An acceptor in a spherical valence band without spin–orbit coupling in an exchange field

The Luttinger parameters are γ₁ = 1 and γ₂ = γ₃ = −0.2. With spin-1 matrices J, in effective atomic units, H = 0.1p² + 0.6(p·J)² − J_z − 1/r. Enclose E, the lowest level with F_z = L_z + J_z = 1 and even parity, in the 3D continuum.

Bounds are rounded outwards (lower ones down, upper ones up), and each ε up to which W ≥ 0 is proved is rounded down. Gaps and percentages come from the printed numbers.

The bands' inverse masses are 1.4 and 0.2. At p = 0 the states J_z = 1, 0, −1 have energies −1, 0 and 1, so the lowest edge is E₀ = −1. The kinetic energy is ½p·Gp for a 9×9 matrix G, whose symmetric choice has eigenvalues −1, 0.8 (×5) and 2 (×3). The momenta commute, so 0.6iε_abc J_c can be added to G_ab for free, which makes them 0.2 (×6) and 2.6 (×3).

The kinetic energy is at least 0.1p², and the sector's lowest Coulomb level has n = 1, so E ≥ −1/(2·0.2·1²) − 1 ≥ −3.5000. From above, the trial function e^(−λr) with nℓ, m, spin = 1s, 0, 1 has ⟨H⟩ = 0.5λ² − λ − 1, and λ = 1 gives E ≤ −1.5.

To prove E ≥ ε, show that H − ε has no negative eigenvalue. For a share t of the kinetic energy, write H − ε = [t(p² + λ²)/2 − 1/r] + W. The bracket is diagonal in the Sturmians, which are Coulomb functions with the common exponent λ and ⟨1/r⟩ = 1. Its entries are tλn − 1, with n = radial nodes + ℓ + 1, so only the first few are negative. W is a sum of squares ‖Xψ‖². Projecting each Xψ on a few Sturmians can only lower it, and leaves a finite matrix (Bazley–Fox).

Take t = 0.19, λ = 3.5 and ε = −2.1638, so that W = ½p·(G − 0.19)p + diag(0.00005, 1.00005, 2.00005). Drop the last term, which is positive. Let c₁ to c₁₀ be ψ's coefficients on (nℓ, m, spin) = (1s, 0, 1), (2s, 0, 1), (3s, 0, 1), (3d, 2, −1), (3d, 1, 0), (3d, 0, 1), (4s, 0, 1), (4d, 2, −1), (4d, 1, 0), (4d, 0, 1). The bracket is nonnegative on all others, and on these it gives
  −0.335c₁² + 0.33c₂² + 0.995c₃² + 0.995c₄² + 0.995c₅² + 0.995c₆² + 1.66c₇² + 1.66c₈² + 1.66c₉² + 1.66c₁₀².
Projected on n ≤ 3, the term in p·(G − t)p adds
  1.276(c₁ + (√2/3)c₂ − (√3/3)c₃ − (80/81)c₄ + (40√2/81)c₅ − (40√6/243)c₆ − (1/3)c₇ − (40√6/243)c₈ + (40√3/243)c₉ − 0.1646c₁₀)²
  + 1.418(c₂ − (√2/2)c₇ − (40√3/81)c₈ + (20√6/81)c₉ − (20√2/81)c₁₀)²
  + 1.297(c₄ + 0.6787c₅ − 1.185c₆ + (√6/6)c₈ + 0.2771c₉ − 0.4839c₁₀)²
  + 0.06156(c₅ − (40√3/81)c₆ + (√6/6)c₉ − (20√2/81)c₁₀)²
  + 0.04693(c₆ + (√6/6)c₁₀)²
  + 1.080(c₈ + 0.6787c₉ − 1.185c₁₀)²
  + 0.05130(c₉ − (40√3/81)c₁₀)²
  + 0.03910(c₁₀)².
The sum has the diagonal 0.941, 2.03, 1.42, 3.54, 2.28, 3.12, 2.51, 4.20, 2.94, 3.78. Eliminating c₁₀ down to c₁ gives the pivots 3.78, 2.38, 3.86, 2.04, 2.87, 1.56, 2.86, 1.13, 0.926, 0.021. With no negative pivots, E ≥ −2.1638.

Now every square is projected on n ≤ N + 1 and ℓ ≤ max ℓ + 1. The upper bound is Rayleigh–Ritz's on n ≤ N, with its own λ, and both are checked in interval arithmetic.
N | max ℓ | functions | λ | t | lower | upper | gap/binding | seconds, given λ
1 | 0 | 1 | 3.5 | 0.19 | −2.17 | −1.50 | 0.93 | 0.1
2 | 1 | 2 | 2.9 | 0.198 | −1.88 | −1.50 | 0.53 | 0.1
3 | 2 | 6 | 2.8 | 0.19 | −1.766 | −1.659 | 0.15 | 0.2
5 | 4 | 17 | 2.8 | 0.186 | −1.732 | −1.708 | 0.033 | 0.2
7 | 5 | 31 | 2.8 | 0.18 | −1.7248 | −1.7153 | 0.013 | 0.2
10 | 6 | 64 | 2.8 | 0.18 | −1.7211 | −1.71807 | 0.0042 | 0.2
14 | 7 | 104 | 2.8 | 0.18 | −1.71964 | −1.71852 | 0.0016 | 0.2
20 | 8 | 200 | 2.8 | 0.18 | −1.71903 | −1.718639 | 5.4e-4 | 0.4
28 | 10 | 358 | 2.8 | 0.18 | −1.71881 | −1.718658 | 2.1e-4 | 0.8
40 | 13 | 634 | 2.8 | 0.18 | −1.718714 | −1.718662 | 7.2e-5 | 2
The binding energy obeys 0.718662 ≤ E₀ − E ≤ 0.718714, and relative gaps use its lower end. The earlier lower bounds fall short of the best upper one by 248% (heaviest mass) and 62% (the worked projection).

Keeping only the lowest angular momenta, at N = 20 and the same λ, with t searched afresh:
max ℓ | its weight in ψ at N = 40 (uncertified) | lower | upper
0 | 0.8838 | −2.21 | −1.49
2 | 0.1161 | −1.71912 | −1.71854
4 | 4.3e-5 | −1.71903 | −1.718639
6 | 2.0e-8 | −1.71903 | −1.718639

At N = 20 and λ = 2.8, a small t leaves more Sturmians with tλn < 1, and a large t makes W ≥ 0 fail sooner:
t | 1/(tλ) | W ≥ 0 is proved up to ε = | lower
0.02 | 17.9 | −1.0784 | none found
0.04 | 8.93 | −1.1568 | −1.7242
0.1 | 3.57 | −1.3920 | −1.7198
0.18 | 1.98 | −1.7056 | −1.71903

The best Ritz function's moments (uncertified), with the first trial's in brackets, are ⟨1/r⟩ ≈ 1.73 (1.00), ⟨r⟩ ≈ 0.959 (1.50), ⟨p²⟩ ≈ 4.40 (1.00), ⟨J_z⟩ ≈ 0.853 (1.00) and ⟨J_z²⟩ ≈ 0.963 (1.00).

Other levels, bounded the same way:
sector | level | lower | upper | level − E ≥ | ≤
F_z = 0, even | 1 | −1.0910 | −1.0873 | 0.6276 | 0.6315
F_z = 1, odd | 1 | −1.11566 | −1.11565 | 0.60300 | 0.60307
F_z = 0, odd | 1 | −1.15800 | −1.15799 | 0.56066 | 0.56073

Varying the coefficient of −J_z:
coefficient of −J_z | E₀ | binding at least | at most
0 | 0 | 1.01225 | 1.01239
0.5 | −0.5 | 0.82082 | 0.82097
1 | −1 | 0.71866 | 0.71872
2 | −2 | 0.62932 | 0.62945
4 | −4 | 0.57372 | 0.57382